Effective mass along ∇y from the ground state's density, in an orthorhombic lattice with space group Pmc2₁

In the infinite continuum, H = −∇² + (∇²√ρ)/√ρ has ground state √ρ, where

ρ = 1 + 0.1 C₁ − 0.35 C₂ + 0.5 C₃ − 0.25 C₄
C₁ = cos y
C₂ = cos x
C₃ = sin y sin z
C₄ = cos x sin y cos z

The coordinates are the phases of the reciprocal basis vectors, in which ∇² = ∂x² + 0.75∂y² + 1.25∂z². For small k along ∇y the lowest band is φ|k|². Bound φ = m/m*, which is also a mean-field condensate's superfluid fraction at this density.

Bounds are rounded outwards (lower ones down, upper ones up). Percentages come from the printed numbers.

For periodic u, the state √ρ exp(iκ(y + u)) has energy κ²J, where J = ⟨ρ|∇(y + u)|²⟩ is a mean over the cell. The best u is exact to order κ², so φ = min J/0.75. Subdividing the cell proves 0.08 ≤ ρ ≤ 1.92, so φ ≥ 0.08. By Cauchy–Schwarz, any conserved current also gives a lower bound. A uniform one gives φ ≥ 1/⟨1/ρ⟩ ≥ 0.80, and straight streamlines (Leggett) the mean of each line's harmonic mean, φ ≥ 0.91. At fixed y, ρ averages to 1 + 0.1 cos y, so the best u(y) gives the harmonic mean of that, φ ≤ 0.995.

Any u has a residual r = ∇·ρ∇(y + u), and correcting it would lower J by exactly ⟨r (−∇·ρ∇)⁻¹ r⟩. Replacing ρ there by its extremes puts the minimum between J − R/0.08 and J − R/1.92, where R = ⟨r (−∇²)⁻¹ r⟩. These 16 waves are needed, with −∇²f = tf:

wave | t | mean square
f₁ = sin y | 0.75 | 1/2
f₂ = cos y sin z | 2 | 1/4
f₃ = cos x cos y cos z | 3 | 1/8
f₄ = sin z | 1.25 | 1/2
f₅ = cos x sin y | 1.75 | 1/4
f₆ = cos y cos z | 2 | 1/4
f₇ = cos x cos z | 2.25 | 1/4
f₈ = cos x cos y sin z | 3 | 1/8
f₉ = sin 2y | 3 | 1/2
f₁₀ = cos 2y sin z | 4.25 | 1/4
f₁₁ = cos x cos 2y cos z | 5.25 | 1/8
f₁₂ = cos 2x cos y cos z | 6 | 1/8
f₁₃ = cos 2x sin 2y | 7 | 1/4
f₁₄ = sin 2y cos 2z | 8 | 1/4
f₁₅ = cos x sin 2y sin 2z | 9 | 1/8
f₁₆ = cos 2x sin 2y cos 2z | 12 | 1/8

∇y·∇C₁ = −0.75 f₁, ∇y·∇C₂ = 0, ∇y·∇C₃ = 0.75 f₂ and ∇y·∇C₄ = 0.75 f₃. So u = 0 has r = −0.075 f₁ + 0.375 f₂ − 0.1875 f₃ and R = 0.075²×(1/2)/0.75 + 0.375²×(1/4)/2 + 0.1875²×(1/8)/3 ≈ 0.02279, giving 0.620 ≤ φ ≤ 0.985, which gains nothing from below. Next vary u in f₁, f₂ and f₃.

−∇·(C₁∇f₁) = (3/4) f₉
−∇·(C₂∇f₁) = (3/4) f₅
−∇·(C₃∇f₁) = −(3/4) f₁₀
−∇·(C₄∇f₁) = −(3/4) f₁₁
−∇·(C₁∇f₂) = (5/8) f₄ + (11/8) f₁₀
−∇·(C₂∇f₂) = 2 f₈
−∇·(C₃∇f₂) = (3/8) f₉ − f₁₄
−∇·(C₄∇f₂) = f₁₅
−∇·(C₁∇f₃) = (9/8) f₇ + (15/8) f₁₁
−∇·(C₂∇f₃) = f₆ + 2 f₁₂
−∇·(C₃∇f₃) = (5/4) f₁₅
−∇·(C₄∇f₃) = (3/16) f₉ + (7/16) f₁₃ + (1/2) f₁₄ + (3/4) f₁₆

With coefficients c₁, c₂ and c₃, J = 0.75 + 0.075 c₁ − 0.1875 c₂ + 0.046875 c₃ + 0.375 c₁² + 0.5 c₂² + 0.375 c₃². Near its minimum, u = −0.1 f₁ + 0.19 f₂ − 0.06 f₃ has J ≈ 0.7272 and
r = −0.005 f₂ − 0.0075 f₃ − 0.011875 f₄ − 0.02625 f₅ − 0.021 f₆ + 0.00675 f₇ + 0.133 f₈ − 0.0309375 f₉ − 0.063625 f₁₀ + 0.03 f₁₁ − 0.042 f₁₂ − 0.0065625 f₁₃ + 0.0875 f₁₄ + 0.085 f₁₅ − 0.01125 f₁₆.
Then R ≈ 0.00176 (its largest parts being 42% from f₈, 14% from f₁₄ and 14% from f₁₀), so 0.940 ≤ φ ≤ 0.969. The best u has the symmetry of ∇y·∇ρ, and all such waves up to a cutoff give:

symmetrized waves in u | J/0.75 ≤ | φ ≥ | φ ≤ | width/(1 − φ) | time
11 with t ≤ 3 | 0.969 | 0.954 | 0.968 | 42% | 1 ms
26 with t ≤ 6.75 | 0.9675 | 0.9601 | 0.9672 | 21% | 1 ms
58 with t ≤ 12 | 0.96668 | 0.96598 | 0.96665 | 2.0% | 1 ms
130 with t ≤ 21.75 | 0.96660 | 0.96646 | 0.96659 | 0.39% | 5 ms
286 with t ≤ 38 | 0.966573 | 0.966559 | 0.966573 | 0.042% | 15 ms
545 with t ≤ 59.25 | 0.9665705 | 0.9665688 | 0.9665705 | 0.0051% | 22 ms

So 1.0345856 ≤ m*/m ≤ 1.0345876. Second order in ρ − 1 gives 1 − 0.02279/0.75, which is provably too high, by about 9.1% of 1 − φ. Along ∇x, φ lies in [0.9308, 0.9309], so that direction is heavier. Along ∇z, φ lies in [0.9526, 0.9527], so that direction is heavier.

Changing the modulation gives:

ρ | second order | certified φ
1 + 0.05 C₁ − 0.175 C₂ + 0.25 C₃ − 0.125 C₄ | 0.9924 | [0.9922, 0.9923]
1 − 0.35 C₂ + 0.5 C₃ − 0.25 C₄ | 0.9746 | [0.9721, 0.9722]
1 + 0.1 C₁ + 0.5 C₃ − 0.25 C₄ | 0.9696 | [0.9684, 0.9685]
1 + 0.1 C₁ − 0.35 C₂ − 0.25 C₄ | 0.9930 | [0.9926, 0.9927]
1 + 0.1 C₁ − 0.35 C₂ + 0.5 C₃ | 0.9716 | [0.9690, 0.9691]